Exactly solvable pieces for the spin-2 Heisenberg model on a six-coordinated hexagonal net, J = (1, 2/3)

Spins 2 sit on an infinite six-coordinated hexagonal net. Its 3D cell has three sites (A1 to A3), and A2(0,−1,0) is A2 shifted by (0,−1,0) cells. Each cell's nine bonds form two symmetry classes:
class 1, J₁ = 1: A1–A2, A1–A2(0,−1,0), A1–A3, A1–A3(−1,−1,0), A2–A3(0,0,−1), A2–A3(−1,0,−1) (making a connected net)
class 2, J₂ = 2/3: A1–A1(1,1,0), A2–A2(0,1,0), A3–A3(1,0,0) (making chains)
H = Σ J Sᵢ·Sⱼ counts each bond once, with ħ = 1. Bound the ground-state energy per site, e.

Decimal bounds are rounded outwards (lower ones down, upper ones up). Gaps and percentages come from the printed numbers.

Let cₖ be the mean of ⟨S·S⟩ over class k. The classes have 2 and 1 bonds per site, so e = 2c₁ + (2/3)c₂. An operator inequality on a small piece, averaged over its symmetry copies, constrains c₁ and c₂ in any state. Minimizing e under such constraints gives a lower bound. A piece's sites are numbered as listed, and a sum of spins shares its letter with its quantum number.

Single bonds allow −6 ≤ c₁, c₂ ≤ 4, so e ≥ −16, with the optimum c = (−6, −6).

Stars.
(a) On the four-arm star {A1, A2, A3, A2(0,−1,0), A3(−1,−1,0)}, K = S₂+S₃+S₄+S₅ and T = S₁+K give S₁·K = (1/2)T(T+1) − (1/2)K(K+1) − 3, with minimum −18 at (K, T) = (8, 6) (next −16 at (7, 5), then −14 at (6, 4)). Its four bonds of class 1 give 4c₁ ≥ −18, which the last optimum's −24 violates.
(b) On the six-arm star {A1, A2, A3, A2(0,−1,0), A1(1,1,0), A1(−1,−1,0), A3(−1,−1,0)}, K = S₂+…+S₇ and T = S₁+K give S₁·K = (1/2)T(T+1) − (1/2)K(K+1) − 3, with minimum −26 at (K, T) = (12, 10) (next −24 at (11, 9), then −22 at (10, 8)). Its bonds 1–2, 1–3, 1–4, 1–7 (class 1) and 1–5, 1–6 (class 2) give 4c₁ + 2c₂ ≥ −26, which the last optimum's −36 violates.
By (a) and (b), e = (1/6)(4c₁) + (1/3)(4c₁ + 2c₂) ≥ −3 − 26/3 = −35/3, now at c = (−9/2, −4).

Simplices.
(c) On the triangle {A1, A2, A2(0,−1,0)}, T = S₁+S₂+S₃ gives S₁·S₂ + S₁·S₃ + S₂·S₃ = (1/2)T(T+1) − 9, with minimum −9 at T = 0 (next −8 at 1, then −6 at 2). Its bonds 1–2, 1–3 (class 1) and 2–3 (class 2) give 2c₁ + c₂ ≥ −9, which the last optimum's −13 violates.
By (a) and (c), e = (1/6)(4c₁) + (2/3)(2c₁ + c₂) ≥ −3 − 6 = −9, now at c = (−9/2, 0).

Pieces with weighted inner bonds.
(d) On the 5-site piece {A1, A3, A3(−1,−1,0), A2, A2(0,−1,0)}, K = S₄+S₅, L = S₂+S₃+K and T = S₁+L give 2S₁·L + S₄·S₅ = T(T+1) − L(L+1) + (1/2)K(K+1) − 12, with minimum −32 at (K, L, T) = (3, 7, 5) and (4, 8, 6) (next −31 at (2, 6, 4)). Its bonds 1–2, 1–3, 1–4, 1–5 (class 1) and 4–5 (class 2), counted with their weights, give 8c₁ + c₂ ≥ −32, which the last optimum's −36 violates.
(e) On the three-triangle windmill {A1, A2, A2(0,−1,0), A3, A1(1,1,0), A1(−1,−1,0), A3(−1,−1,0)}, K = S₂+S₃, L = S₄+S₅, M = S₆+S₇, N = K+L+M and T = S₁+N give 2S₁·N + 2S₆·S₇ + 2S₄·S₅ + S₂·S₃ = T(T+1) − N(N+1) + M(M+1) + L(L+1) + (1/2)K(K+1) − 36, with minimum −44 at (K, L, M, N, T) = (3, 1, 1, 5, 3), (3, 1, 2, 6, 4), (3, 2, 2, 7, 5), (4, 1, 1, 6, 4) and others (next −43). Its bonds 1–2, 1–3, 1–4, 1–7, 4–5, 6–7 (class 1) and 1–5, 1–6, 2–3 (class 2), counted with their weights, give 12c₁ + 5c₂ ≥ −44, which the last optimum's −54 violates.
By (d) and (e), e = (1/14)(8c₁ + c₂) + (5/42)(12c₁ + 5c₂) ≥ −16/7 − 110/21 = −158/21, now at c = (−29/7, 8/7).

Trial states give upper bounds.
Point the spins in a plane, with A1 at 0°, A2 at 135°, A3 at 150°, and turn them by 30°, 270° and 180° per cell along the three axes. Then c₁ = (4/3)cos 135° + (4/3)cos 150° + (4/3)cos 165° and c₂ = (4/3)cos 30° + (4/3)cos 60° + (4/3)cos 90°, so e ≤ −5.5565.
Put A2 and A3 down and A1 up, reversing with each step along the third axis. Then 6 of 6 and 0 of 3 bonds are antiparallel, so c = (−4, 4) and e ≤ −16/3 < −5.3333.
On each antiparallel bond, with i up and j down, now apply exp(−2iθ SˣᵢSʸⱼ), and write s = sin θ, u = cos θ. These gates commute, and a partner of spin S shortens a site's mean spin by u^(2S). Summing 2S over a site's partners gives m = 16. With g = uᵐ⁻¹, a gated bond's ⟨S·S⟩ is multiplied by gᵢgⱼ + s(gᵢ + gⱼ), and any other's by u^(2S) for each partner that its ends don't share:
  c₁ = −4u³⁰ − 8su¹⁵
  c₂ = 4u²⁴
At s = 0.09, c ≈ (−4.21801, 3.62806) and e ≤ −6.0173.

Each row keeps the pieces above it, except in the last column. Gaps run from the exact fractions above to the −6.0173 of the gated state, relative to its magnitude.
pieces added | inequalities kept for these pieces (the strongest for each left side) | e ≥ | gap | e ≥ from these and single bonds
single bonds | 4 | −16.0000 | 166% | −16.0000
stars | 6 | −11.6667 | 94% | −11.6667
simplices | 1 | −9.0000 | 50% | −10.0000
pieces with weighted inner bonds | 78 | −7.5239 | 25% | −7.5239
The last column also rests on:
  for simplices, e = (2/3)c₁ + (2/3)(2c₁ + c₂) ≥ −4 − 6 = −10
Of the inequalities kept in all rows together, 80 aren't printed above, as no bound in the table needs them.

So −7.5239 ≤ e ≤ −6.0173. The gated state leaves slack 1.8840 in (d) and 11.5242 in (e). Multiplied by 1/14 and 5/42, that is 9% and 91% of the gap of 1.5066. With e ≤ −6.0173, the inequalities above force −4.500 ≤ c₁ ≤ −1.008.

Varying J₂ alone also uses:
  2c₁ + 3c₂ ≥ −17, from weights 1 (1–2, 1–3, 1–4, 1–5, 4–5) on the 5-site piece {A1, A1(1,1,0), A1(−1,−1,0), A2, A2(0,−1,0)}
  16c₁ + 8c₂ ≥ −60, from weights 3 (1–2, 1–3, 1–4, 1–5, 1–6, 1–7) and 2 (2–3, 4–5, 6–7) on the three-triangle windmill {A1, A2, A2(0,−1,0), A3, A1(1,1,0), A1(−1,−1,0), A3(−1,−1,0)}
  16c₁ + 9c₂ ≥ −63, from weights 3 (1–2, 1–3, 1–4, 1–5, 1–6, 1–7, 6–7) and 2 (2–3, 4–5) on the three-triangle windmill {A1, A3, A1(1,1,0), A1(−1,−1,0), A3(−1,−1,0), A2, A2(0,−1,0)}
  18c₁ + 8c₂ ≥ −66, from weights 3 (1–2, 1–3, 1–4, 1–5, 1–6, 1–7, 4–5, 6–7) and 2 (2–3) on the three-triangle windmill {A1, A2, A2(0,−1,0), A3, A1(1,1,0), A1(−1,−1,0), A3(−1,−1,0)}
The bound is then a broken line:
J₂ | optimal c | e ≥
0 to 1/4 | (−9/2, 4) | −9 + 4J₂
1/4 to 5/6 | (−29/7, 8/7) | −58/7 + (8/7)J₂
5/6 to 8/9 | (−11/3, 0) | −22/3
8/9 to 1 | (−3, −3/2) | −6 − (3/2)J₂
1 to 9/8 | (−9/4, −3) | −9/2 − 3J₂
9/8 to 2 | (−6/5, −73/15) | −12/5 − (73/15)J₂